Checking a proposed bound for the Majorana–Hubbard model on a triangular prism

The γᵢ are Hermitian, with γᵢγⱼ + γⱼγᵢ = 2δᵢⱼ, and act on 8 states, of both fermion parities. A string is a Hermitian product such as iγ₁γ₂, and squares to 1. A bound on the lowest eigenvalue E₀ is claimed by adding the numbered lines. Is the proof sound, and is the claim true?
  (a) H = iγ₁γ₂ + iγ₁γ₃ − 2iγ₁γ₄ + iγ₂γ₃ + iγ₂γ₅ − 2iγ₃γ₆ + 2iγ₄γ₅ + iγ₄γ₆ + 2iγ₅γ₆ + 3γ₁γ₂γ₄γ₅ − γ₁γ₃γ₄γ₆ + 3γ₂γ₃γ₅γ₆
    (1) iγ₁γ₃ + iγ₄γ₆ − γ₁γ₃γ₄γ₆ ≥ −1, as the strings commute, and their product keeps the three terms from all being negative
    (2) iγ₁γ₂ − 2iγ₁γ₄ ≥ −√5, as these anticommute
    (3) iγ₂γ₃ − 2iγ₃γ₆ ≥ −√5, as these anticommute
    (4) iγ₂γ₅ + 2iγ₄γ₅ + 3γ₂γ₃γ₅γ₆ ≥ −√14, as these anticommute
    (5) 3γ₁γ₂γ₄γ₅ + 2iγ₅γ₆ ≥ −√13, as these anticommute
    Claim: E₀ ≥ −1 − 2√5 − √13 − √14
  (b) H = iγ₁γ₂ + iγ₁γ₃ + 3iγ₁γ₄ + iγ₂γ₃ + 3iγ₂γ₅ + 3iγ₃γ₆ + iγ₄γ₅ + iγ₄γ₆ + iγ₅γ₆ − 2γ₁γ₂γ₄γ₅ − 2γ₁γ₃γ₄γ₆ − 2γ₂γ₃γ₅γ₆
    (1) iγ₁γ₃ + iγ₄γ₆ − 2γ₁γ₃γ₄γ₆ ≥ −2, as one term is frustrated
    (2) iγ₁γ₂ + iγ₄γ₅ − 2γ₁γ₂γ₄γ₅ ≥ −2, as one term is frustrated
    (3) iγ₂γ₃ + 3iγ₂γ₅ ≥ −√10, as these anticommute
    (4) 3iγ₁γ₄ ≥ −3
    (5) 3iγ₃γ₆ + iγ₅γ₆ ≥ −√10, as these anticommute
    (6) −γ₂γ₃γ₅γ₆ ≥ −1
    Claim: E₀ ≥ −8 − 2√10
  (c) H = 3iγ₁γ₂ + iγ₁γ₃ − 2iγ₁γ₄ + 3iγ₂γ₃ + iγ₂γ₅ + iγ₃γ₆ + iγ₄γ₅ + 3iγ₄γ₆ + 3iγ₅γ₆ + γ₁γ₂γ₄γ₅ + γ₁γ₃γ₄γ₆ − 2γ₂γ₃γ₅γ₆
    (1) 3iγ₂γ₃ + 3iγ₅γ₆ − 2γ₂γ₃γ₅γ₆ ≥ −4, as one term is frustrated
    (2) 3iγ₁γ₂ + iγ₁γ₃ − 2iγ₁γ₄ ≥ −√14, as these anticommute
    (3) iγ₂γ₅ ≥ −1
    (4) iγ₄γ₅ + γ₁γ₃γ₄γ₆ ≥ −√2, as these anticommute
    (5) γ₁γ₂γ₄γ₅ + iγ₃γ₆ + 3iγ₄γ₆ ≥ −√11, as these anticommute
    Claim: E₀ ≥ −5 − √2 − √11 − √14

Proved bounds are rounded outwards (lower ones down, upper ones up). Percentages come from the rounded numbers as printed.

(a) Line by line:
(1) (iγ₁γ₃)(iγ₄γ₆) = −γ₁γ₃γ₄γ₆, so when the first two terms are negative the third is positive. The cheapest term to give up leaves −1.
(2) (iγ₁γ₂ − 2iγ₁γ₄)² = 5, so the minimum is −√5.
(3) (iγ₂γ₃ − 2iγ₃γ₆)² = 5, so the minimum is −√5.
(4) iγ₂γ₅ and γ₂γ₃γ₅γ₆ commute, and leave the cross term 2(iγ₂γ₅)(3γ₂γ₃γ₅γ₆) = 6iγ₃γ₆. The square is 14 + 6iγ₃γ₆, so the minimum is −2√5, not −√14.
(5) (3γ₁γ₂γ₄γ₅ + 2iγ₅γ₆)² = 13, so the minimum is −√13.
The left sides add up to H. With line (4) corrected, the argument proves only E₀ ≥ −1 − √5 − √5 − 2√5 − √13 = −1 − 4√5 − √13 ≥ −13.5499, against the claimed −1 − 2√5 − √13 − √14 ≈ −12.8193.

For an upper bound, start from the state with iγ₁γ₄ = iγ₃γ₆ = 1, iγ₂γ₅ = −1. With c = cos θ and s = sin θ, U = exp(iθG/2) has U†PU = cP + i·sPG if P anticommutes with G. Apply U in turn for
  G = iγ₂γ₆, c₁ = 12/13, s₁ = −5/13
  G = γ₂γ₃γ₄γ₆, c₂ = 12/13, s₂ = 5/13
Only products of the fixed strings have nonzero means in the starting state, so ⟨iγ₁γ₂⟩ = −c₁s₂ = −60/169, ⟨iγ₁γ₃⟩ = ⟨iγ₄γ₆⟩ = 0, ⟨iγ₁γ₄⟩ = c₂ = 12/13, ⟨iγ₂γ₃⟩ = s₁ = −5/13, ⟨iγ₂γ₅⟩ = −c₁c₂ = −144/169, ⟨iγ₃γ₆⟩ = c₁ = 12/13, ⟨iγ₄γ₅⟩ = −s₂ = −5/13, ⟨iγ₅γ₆⟩ = s₁c₂ = −60/169, ⟨γ₁γ₂γ₄γ₅⟩ = −c₁ = −12/13, ⟨γ₁γ₃γ₄γ₆⟩ = c₁c₂ = 144/169, ⟨γ₂γ₃γ₅γ₆⟩ = −c₂ = −12/13. This gives ⟨H⟩ = −60/169 − 2·(12/13) − 5/13 − 144/169 − 2·(12/13) + 2·(−5/13) + 2·(−60/169) + 3·(−12/13) − 144/169 + 3·(−12/13) = −171/13 ≤ −13.1538. That is below the claimed bound, so the claim is false.

Hence −13.5499 ≤ E₀ ≤ −13.1538, a gap of 3.0% of the trial energy's depth below the spectrum's mean (at 0). Numerically (uncertified) E₀ ≈ −13.2048, so the lower bound has 87% of the slack.

(b) Line by line:
(1) (iγ₁γ₃)(iγ₄γ₆) = −γ₁γ₃γ₄γ₆, so when the first two terms are negative the third is positive. The cheapest term to give up leaves −2.
(2) (iγ₁γ₂)(iγ₄γ₅) = −γ₁γ₂γ₄γ₅, so when the first two terms are negative the third is positive. The cheapest term to give up leaves −2.
(3) (iγ₂γ₃ + 3iγ₂γ₅)² = 10, so the minimum is −√10.
(4) (3iγ₁γ₄)² = 9, so the minimum is −3.
(5) (3iγ₃γ₆ + iγ₅γ₆)² = 10, so the minimum is −√10.
(6) (−γ₂γ₃γ₅γ₆)² = 1, so the minimum is −1.
The left sides add up to H − (−γ₂γ₃γ₅γ₆), not to H. With the missing term bounded by its size, the argument proves only E₀ ≥ −2 − 2 − √10 − 3 − √10 − 1 − 1 = −9 − 2√10 ≥ −15.3246, against the claimed −8 − 2√10 ≈ −14.3246.

For an upper bound, take the state with iγ₁γ₄ = iγ₂γ₅ = iγ₃γ₆ = −1. Only products of the fixed strings have nonzero means, so ⟨iγ₁γ₂⟩ = ⟨iγ₁γ₃⟩ = ⟨iγ₂γ₃⟩ = ⟨iγ₄γ₅⟩ = ⟨iγ₄γ₆⟩ = ⟨iγ₅γ₆⟩ = 0, ⟨γ₁γ₂γ₄γ₅⟩ = ⟨γ₁γ₃γ₄γ₆⟩ = ⟨γ₂γ₃γ₅γ₆⟩ = 1. This gives ⟨H⟩ = 3·(−1) + 3·(−1) + 3·(−1) − 2 − 2 − 2 = −15. That is below the claimed bound, so the claim is false.

Hence −15.3246 ≤ E₀ ≤ −15, a gap of 2.2% of the trial energy's depth below the spectrum's mean (at 0). Numerically E₀ ≈ −15.0000, so the lower bound has all of the slack.

(c) Line by line:
(1) (iγ₂γ₃)(iγ₅γ₆) = −γ₂γ₃γ₅γ₆, so when the first two terms are negative the third is positive. The cheapest term to give up leaves −4.
(2) (3iγ₁γ₂ + iγ₁γ₃ − 2iγ₁γ₄)² = 14, so the minimum is −√14.
(3) (iγ₂γ₅)² = 1, so the minimum is −1.
(4) (iγ₄γ₅ + γ₁γ₃γ₄γ₆)² = 2, so the minimum is −√2.
(5) γ₁γ₂γ₄γ₅ and iγ₃γ₆ commute, and leave the cross term 2(γ₁γ₂γ₄γ₅)(iγ₃γ₆) = 2iγ₁γ₂γ₃γ₄γ₅γ₆. The square is 11 + 2iγ₁γ₂γ₃γ₄γ₅γ₆, so the minimum is −√13, not −√11.
The left sides add up to H. With line (5) corrected, the argument proves only E₀ ≥ −4 − √14 − 1 − √2 − √13 = −5 − √2 − √13 − √14 ≥ −13.7615, against the claimed −5 − √2 − √11 − √14 ≈ −13.4725.

For an upper bound, start from the state with iγ₁γ₄ = 1, iγ₂γ₅ = iγ₃γ₆ = −1. Apply U in turn for
  G = iγ₁γ₆, c₁ = 4/5, s₁ = 3/5
  G = iγ₁γ₅, c₂ = 4/5, s₂ = 3/5
Then ⟨iγ₁γ₂⟩ = −s₂ = −3/5, ⟨iγ₁γ₃⟩ = −s₁c₂ = −12/25, ⟨iγ₁γ₄⟩ = ⟨γ₂γ₃γ₅γ₆⟩ = c₁c₂ = 16/25, ⟨iγ₂γ₃⟩ = ⟨iγ₅γ₆⟩ = 0, ⟨iγ₂γ₅⟩ = ⟨γ₁γ₃γ₄γ₆⟩ = −c₂ = −4/5, ⟨iγ₃γ₆⟩ = ⟨γ₁γ₂γ₄γ₅⟩ = −c₁ = −4/5, ⟨iγ₄γ₅⟩ = −c₁s₂ = −12/25, ⟨iγ₄γ₆⟩ = −s₁ = −3/5. This gives ⟨H⟩ = 3·(−3/5) − 12/25 − 2·(16/25) − 4/5 − 4/5 − 12/25 + 3·(−3/5) − 4/5 − 4/5 − 2·(16/25) = −10.32. That does not contradict the claim.

On any set of mutually anticommuting strings P, Σ⟨P⟩² ≤ 1, because the operator Σ⟨P⟩P has the mean Σ⟨P⟩² and squares to that same number. These inequalities can be added with weights. The weighted sets
  4 × {iγ₁γ₂, iγ₁γ₃, iγ₁γ₄}
  3 × {iγ₁γ₂, iγ₂γ₃, iγ₂γ₅}
  3 × {iγ₁γ₂, iγ₂γ₃, γ₁γ₃γ₄γ₆}
  3 × {iγ₃γ₆, iγ₄γ₆, iγ₅γ₆}
  3 × {iγ₄γ₆, iγ₅γ₆, γ₁γ₂γ₄γ₅}
  4 × {iγ₄γ₅, iγ₄γ₆, γ₂γ₃γ₅γ₆}
add up to 10⟨iγ₁γ₂⟩² + 4⟨iγ₁γ₃⟩² + 4⟨iγ₁γ₄⟩² + 6⟨iγ₂γ₃⟩² + 3⟨iγ₂γ₅⟩² + 3⟨iγ₃γ₆⟩² + 4⟨iγ₄γ₅⟩² + 10⟨iγ₄γ₆⟩² + 6⟨iγ₅γ₆⟩² + 3⟨γ₁γ₂γ₄γ₅⟩² + 3⟨γ₁γ₃γ₄γ₆⟩² + 4⟨γ₂γ₃γ₅γ₆⟩² ≤ 20. By Cauchy–Schwarz, with each squared coupling divided by its coefficient in that sum,
  ⟨H⟩² ≤ 20·(9/10 + 1/4 + 4/4 + 9/6 + 1/3 + 1/3 + 1/4 + 9/10 + 9/6 + 1/3 + 1/3 + 4/4) = 518/3,
so E₀ ≥ −13.1403. The claim is true, though its proof was not sound.

Hence −13.1403 ≤ E₀ ≤ −10.32, a gap of 27% of the trial energy's depth below the spectrum's mean (at 0). Numerically E₀ ≈ −10.7631, so the lower bound has 84% of the slack.